Low levels of a shifted logarithmic potential, bounded by tangent power laws

In the continuum in three dimensions, H = −∇² + V(r) (ħ = 1, mass ½), with V(r) = 0.5 ln(1 + r). A level (n,ℓ) has n radial nodes and angular momentum ℓ. Bound (0,0), (0,1), (0,2), (1,1), (0,3), (2,0), (0,4), (2,1) and (1,3), with errors relative to each level's kinetic energy.

Bounds are rounded outwards (lower ones down, upper ones up). Errors and gaps come from the printed numbers.

Here V′ = 0.5/(1 + r) is positive, and V″ = −0.5/(1 + r)². If V is a convex function of h(r), each tangent c + a h lies below V and bounds every level from below, by min–max. Concavity gives upper bounds. Any contact radius t is valid. The tables round the best t, and give the tangent's a and c, the level in the potential a h, and the bound that results. Errors are measured from the middle of the node count's intervals, in the last table.

For h = −1/r, rV″ + 2V′ = 0.5(2 + r)/(1 + r)² is positive, so V is convex in h. Then a = 0.5t²/(1 + t) and c = 0.5(ln(1 + t) + t/(1 + t)). The Coulomb levels give E ≥ c − 0.25a²/N², with N = n + ℓ + 1. This is best where t³V′ = 0.5t³/(1 + t) equals 2N².
level | N | t | a | c | level of a h | lower | error
(0,0) | 1 | 2.4 | 0.8471 | 0.9648 | −0.1794 | 0.785 | 47%
(0,1) | 2 | 4.4 | 1.7926 | 1.2506 | −0.2008 | 1.049 | 24%
(0,2) | 3 | 6.4 | 2.768 | 1.4332 | −0.2128 | 1.220 | 15%
(1,1) | 3 | 6.4 | 2.768 | 1.4332 | −0.2128 | 1.220 | 46%
(0,3) | 4 | 8.5 | 3.8026 | 1.5730 | −0.2259 | 1.347 | 11%
(2,0) | 3 | 6.4 | 2.768 | 1.4332 | −0.2128 | 1.220 | 76%
(0,4) | 5 | 10.5 | 4.7935 | 1.6777 | −0.2298 | 1.447 | 9.2%
(2,1) | 4 | 8.5 | 3.8026 | 1.5730 | −0.2259 | 1.347 | 56%
(1,3) | 5 | 10.5 | 4.7935 | 1.6777 | −0.2298 | 1.447 | 27%

For h = r², rV″ − V′ = −0.5(1 + 2r)/(1 + r)² is negative, so V is concave in h. Then a = 0.25/(t(1 + t)) and c = 0.5 ln(1 + t) − 0.25t/(1 + t). The oscillator gives E ≤ c + M√a, with M = 4n + 2ℓ + 3. This is best where t³V′ = 0.5t³/(1 + t) equals 0.5M².
level | M | t | a | c | level of a h | upper | error
(0,0) | 3 | 3.4 | 0.01671 | 0.5476 | 0.3878 | 0.936 | 36%
(0,1) | 5 | 5.4 | 0.007234 | 0.7172 | 0.4253 | 1.143 | 22%
(0,2) | 7 | 7.5 | 0.003922 | 0.8494 | 0.4384 | 1.288 | 16%
(1,1) | 9 | 9.5 | 0.0025063 | 0.9495 | 0.4506 | 1.401 | 37%
(0,3) | 9 | 9.5 | 0.0025063 | 0.9495 | 0.4506 | 1.401 | 13%
(2,0) | 11 | 11.5 | 0.001739 | 1.0329 | 0.4587 | 1.492 | 47%
(0,4) | 11 | 11.5 | 0.001739 | 1.0329 | 0.4587 | 1.492 | 10%
(2,1) | 13 | 13.5 | 0.001277 | 1.1043 | 0.4646 | 1.569 | 42%
(1,3) | 13 | 13.5 | 0.001277 | 1.1043 | 0.4646 | 1.569 | 26%

For h = ln r, rV″ + V′ = 0.5/(1 + r)² is positive, so V is convex in h. Then a = 0.5t/(1 + t) and c = 0.5(ln(1 + t) − t ln(t)/(1 + t)). By scaling, E ≥ c + a[ε − ½ ln a], where ε is a node-count bound for −∇² + ln r.
level | ε | t | a | c | level of a h | lower | error
(0,0) | 1.0443 | 2.8 | 0.3684 | 0.2882 | 0.5687 | 0.856 | 8.4%
(0,1) | 1.6411 | 4.9 | 0.415254 | 0.22754 | 0.86395 | 1.0914 | 2.9%
(0,2) | 2.0133 | 6.9 | 0.436709 | 0.18992 | 1.06013 | 1.2500 | 1.5%
(1,1) | 2.1509 | 7.8 | 0.4431818 | 0.17703 | 1.13356 | 1.3105 | 4.2%
(0,3) | 2.2841 | 8.9 | 0.449495 | 0.16365 | 1.20641 | 1.3700 | 0.92%
(2,0) | 2.2896 | 8.9 | 0.44949 | 0.1636 | 1.2089 | 1.372 | 6.8%
(0,4) | 2.4971 | 10.9 | 0.457983 | 0.14426 | 1.32245 | 1.4667 | 0.60%
(2,1) | 2.4909 | 10.8 | 0.457627 | 0.14510 | 1.31877 | 1.4638 | 4.1%
(1,3) | 2.5797 | 11.8 | 0.460938 | 0.13708 | 1.36758 | 1.5046 | 1.8%

For h = r, V″ = −0.5/(1 + r)² is negative, so V is concave in h. Then a = 0.5/(1 + t) and c = 0.5(ln(1 + t) − t/(1 + t)). By scaling, E ≤ c + ε a^(2/3), where ε is a node-count bound for −∇² + r.
level | ε | t | a | c | level of a h | upper | error
(0,0) | 2.3382 | 3.2 | 0.11905 | 0.3366 | 0.5658 | 0.903 | 17%
(0,1) | 3.3613 | 5.2 | 0.08065 | 0.4929 | 0.6274 | 1.121 | 11%
(0,2) | 4.2482 | 7.2 | 0.060976 | 0.6130 | 0.6581 | 1.272 | 8.7%
(1,1) | 4.8845 | 8.8 | 0.05102 | 0.6922 | 0.6719 | 1.365 | 21%
(0,3) | 5.051 | 9.2 | 0.04902 | 0.7102 | 0.6765 | 1.387 | 6.7%
(2,0) | 5.5206 | 10.5 | 0.04348 | 0.7647 | 0.6826 | 1.448 | 28%
(0,4) | 5.7945 | 11.2 | 0.04098 | 0.7917 | 0.6888 | 1.481 | 5.7%
(2,1) | 6.2077 | 12.4 | 0.037313 | 0.8349 | 0.6932 | 1.529 | 25%
(1,3) | 6.3322 | 12.7 | 0.036496 | 0.8452 | 0.6967 | 1.542 | 15%

A validated node count gives the true levels. They are shown with the gap between the best bounds above, the uncertified kinetic energy and mean radius, and the local power 1 + rV″/V′ there:
level | E between | envelope gap | ⟨T⟩ | ⟨r⟩ | power
(0,0) | 0.8712 and 0.8713 | 26% | 0.182 | 3.24 | 0.24
(0,1) | 1.09741 and 1.09742 | 14% | 0.206 | 5.25 | 0.16
(0,2) | 1.25322 and 1.25323 | 10% | 0.217 | 7.26 | 0.12
(1,1) | 1.31969 and 1.31970 | 25% | 0.219 | 8.87 | 0.10
(0,3) | 1.37205 and 1.37206 | 7.6% | 0.224 | 9.26 | 0.10
(2,0) | 1.3870 and 1.3871 | 34% | 0.221 | 10.5 | 0.09
(0,4) | 1.46806 and 1.46807 | 6.3% | 0.228 | 11.3 | 0.08
(2,1) | 1.47317 and 1.47318 | 29% | 0.226 | 12.5 | 0.07
(1,3) | 1.50864 and 1.50865 | 16% | 0.229 | 12.8 | 0.07

Of the eight steps between these levels in order of energy, the envelopes prove (0,0) < (0,1), (0,1) < (0,2), (0,2) < (1,1), (1,1) < (0,3) and (2,0) < (0,4). Convexity in −1/r itself (Baumgartner–Grosse–Martin) puts (1,1) above (0,2), (2,0) above (1,1) and (1,3) above (0,4), in fact by 0.066, 0.067 and 0.041. Concavity in r² puts (1,1) below (0,3) and (2,1) below (1,3), in fact by 0.052 and 0.035.